Boundary terms in a cluster bound for the Kondo lattice model on the three-leg ladder at n = 1/2

Spin-½ electrons move on an infinite one-dimensional lattice with sites A, B and C in each cell. Each site i also has a localized spin ½, labelled i′. Each cell's bonds, with the far end's cell offset in brackets, are of three types:
  α (legs): A–A(1), C–C(1)
  β (legs): B–B(1)
  γ (rungs): A–B, B–C
Coordination numbers are 3 for A and C, and 4 for B.

  H = −Σ_bonds t T_ij + Σ_sites J_K S_i·S_i′,

with T_ij = Σ_σ (c†_iσ c_jσ + h.c.), n_i = n_i↑ + n_i↓ and S_i the spin at i. Here t = 1 and J_K = 3. There are n = 1/2 electrons per site, or 3/2 per cell, and e is the ground-state energy per site.

Take the cluster A0 A1 B1 B2, with sites numbered 1 to 4 in that order. Sites are named by position, so B1 is site B of cell 1. Which equalities between the means of equivalent operators raise its lower bound on e most, once the weights of H's own terms are optimized?

Bounds are rounded outwards (lower ones down, upper ones up). Gaps and percentages come from the printed numbers.

Averaging a ground state over the lattice's symmetries keeps its energy and gives equivalent terms equal means. The equivalent sites are A ~ C. So if a cluster operator h has the same total coefficient, for each type of term, as one cell of H − μ Σ n_i, then 3e − 1.5μ = ⟨h⟩, which is at least the lowest level λ of h over all sectors of particle number and Sᶻ. Each bound has its own best μ, and a cluster's means refer to a mixture of the lowest states of h with the right density. The cluster has the bonds α 12, β 34, γ 23. Equal weights give
  h = −2(T_12 + T_23) − T_34 + 3(S_1·S_1′ + S_2·S_2′) + 1.5(S_3·S_3′ + S_4·S_4′) − μ[(n_1 + n_2) + 0.5(n_3 + n_4)],
and e ≥ −2.2241 at μ ≈ −2.28. The largest sector has 346 states. Some of the means that should agree are (uncertified)
  S_1·S_1′ −0.225, S_2·S_2′ −0.270;
  S_3·S_3′ −0.303, S_4·S_4′ −0.180;
  n_1 0.375, n_2 0.623;
  n_3 0.704, n_4 0.299.
The optimized weights, at μ = −2.53, round to
  h = −2 T_12 − T_34 − 2 T_23 + 2.06 S_1·S_1′ + 3.94 S_2·S_2′ + 2.2 S_3·S_3′ + 0.8 S_4·S_4′ + 1.46 n_1 + 3.6 n_2 + 2.08 n_3 + 0.45 n_4.
With 0, 1, 2, … electrons the lowest levels are about 0.00, −2.00, −2.652, −2.655, −2.03, −0.49, 2.73, 7.25, 15.18. The proved minimum gives e ≥ [−2.6554 − 2.53 × 1.5]/3 ≥ −2.1502. A separate certificate, not shown, has less rounded coefficients, and its own minimum over all particle numbers gives −2.1489.

Upper bounds come from trial states. Uncorrelated sites, filled at random so as to minimize just the on-site terms, have energy −1.125. A Fermi sea among frozen local spins (hardly any net spin) gives e ≤ −1.3189. Matrix-product states of bond dimension 16, 40 and 100 give e ≤ −1.6590, −1.7084 and −1.7292. A gap is the distance from a lower bound to −1.7292, relative to the energy −1.125 + 1.7292 = 0.6042 gained over the uncorrelated sites.

If operators F and G are equivalent in the lattice, a multiple of F − G may be added to h, and the best one forces ⟨F⟩ = ⟨G⟩. We write X_ij = Σ_σ (c†_iσ c_jσ + h.c.) n_i,−σ and S_ij = ½ c†_i σ c_j + h.c. (σ being the Pauli matrices). For the five types of operator whose means disagree most, among simple ones on up to three orbitals, imposing just the most violated relation gives
  S_4′·S_34 − S_3′·S_34, with mean 0.181: e ≥ −2.1304;
  S_2′·S_24 − S_1′·S_13, with mean 0.145: e ≥ −2.1472;
  S_3·S_4′ − S_3′·S_4, with mean 0.143: e ≥ −2.1323;
  S_3′·S_13 − S_4′·S_24, with mean 0.128: e ≥ −2.1469;
  S_1′·S_12 − S_2′·S_12, with mean 0.110: e ≥ −2.1326.
Each step below makes such trials and keeps the best, reoptimizing all coefficients. An arrow is a translation, and ~ another symmetry.
step | F | G | their sites | ⟨F⟩, ⟨G⟩ before | both after | lower bound | its rise as a share of the starting gap
1 | S_4′·S_34 | S_3′·S_34 | B2 B1 ~ B1 B2 | −0.299, −0.480 | −0.372 | −2.1304 | 4.4%
2 | S_1′·S_12 | S_2′·S_12 | A0 A1 ~ A1 A0 | −0.335, −0.434 | −0.367 | −2.1140 | 3.9%
3 | T_13 | T_24 | A0 B1 → A1 B2 | 0.383, 0.237 | 0.320 | −2.1105 | 0.8%
4 | S_2′·S_4 | S_1′·S_3 | A1 B2 → A0 B1 | 0.028, 0.004 | 0.010 | −2.1098 | 0.2%
5 | n_2 S_2′·S_4′ | n_1 S_1′·S_3′ | A1 B2 → A0 B1 | 0.016, −0.024 | 0.005 | −2.1088 | 0.2%
6 | n_2 S_4·S_4′ | n_1 S_3·S_3′ | A1 B2 → A0 B1 | −0.145, −0.155 | −0.150 | −2.1075 | 0.3%
7 | X_13 | X_24 | A0 B1 → A1 B2 | 0.076, 0.060 | 0.063 | −2.1069 | 0.1%
8 | S_3′·S_13 | S_4′·S_24 | B1 A0 → B2 A1 | 0.033, 0.012 | 0.022 | −2.1067 | 0.05%
9 | S_1′·S_3′ | S_2′·S_4′ | A0 B1 → A1 B2 | 0.052, 0.029 | 0.052 | −2.1063 | 0.1%

Optimizing the weights of H's terms imposes 4 relations and gives −2.1489. Whole families (on any orbitals, primed or not), with d_i = n_i↑ n_i↓, P_ij = c†_i↑ c†_i↓ c_j↓ c_j↑ + h.c. and Y_ij = Σ_σ (c†_iσ c_jσ + h.c.)(n_i,−σ − n_j,−σ)², add to that:
family | more relations | lower bound | share of that gap closed
+ S_k·S_ij | 4 | −2.1131 | 8.5%
+ n_k S_i·S_j | 12 | −2.1183 | 7.3%
+ S_i·S_j | 6 | −2.1190 | 7.1%
+ d_k S_i·S_j | 12 | −2.1412 | 1.8%
+ d_i | 2 | −2.1430 | 1.4%
+ X_ij | 4 | −2.1446 | 1.0%
+ T_ij | 1 | −2.1472 | 0.4%
+ n_i n_j | 1 | −2.1478 | 0.3%
+ Y_ij | 1 | −2.1479 | 0.2%
+ P_ij | 1 | −2.1485 | 0.1%
+ the families on up to two orbitals together | 21 | −2.1114 | 8.9%
+ the families on up to three orbitals together | 49 | −2.1024 | 11%
The first eight families' largest mismatches at the optimized weights are S_4′·S_34 −0.299 against S_3′·S_34 −0.480; n_4 S_3′·S_4′ 0.113 against n_3 S_3′·S_4′ 0.075; S_3·S_4′ −0.059 against S_3′·S_4 −0.202; d_4 S_2′·S_4′ −0.003 against d_3 S_1′·S_3′ −0.011; d_3 0.022 against d_4 0.005; X_31 0.117 against X_42 0.053; T_13 0.376 against T_24 0.287; n_2 n_4 0.241 against n_1 n_3 0.232.
The families n_i d_j and d_i d_j, with five relations in all, gain next to nothing alone and have no row. The last row took 4 s from a warm start, and the nine chosen relations reach 92% of its gain over their starting point.

The gap 0.3732 of the best bound splits among the terms of H by the difference of their uncertified means:
term | coefficient per site | mean in the bound | in the best trial state | part of the gap
S_i·S_i′ on A and C | 2 | −0.294 | −0.320 | −0.052
S_i·S_i′ on B | 1 | −0.294 | −0.308 | −0.014
T_ij on α bonds | −2/3 | 0.807 | 0.484 | 0.215
T_ij on β bonds | −1/3 | 0.857 | 0.430 | 0.142
T_ij on γ bonds | −2/3 | 0.594 | 0.471 | 0.082

Result: −2.1024 ≤ e ≤ −1.7292, a gap of 62%. The lower bound comes from adding the families on up to three orbitals together, by a separate certificate that is not shown. The best mean-field energy found, −1.3189, is too high by 0.4103 to 0.7835.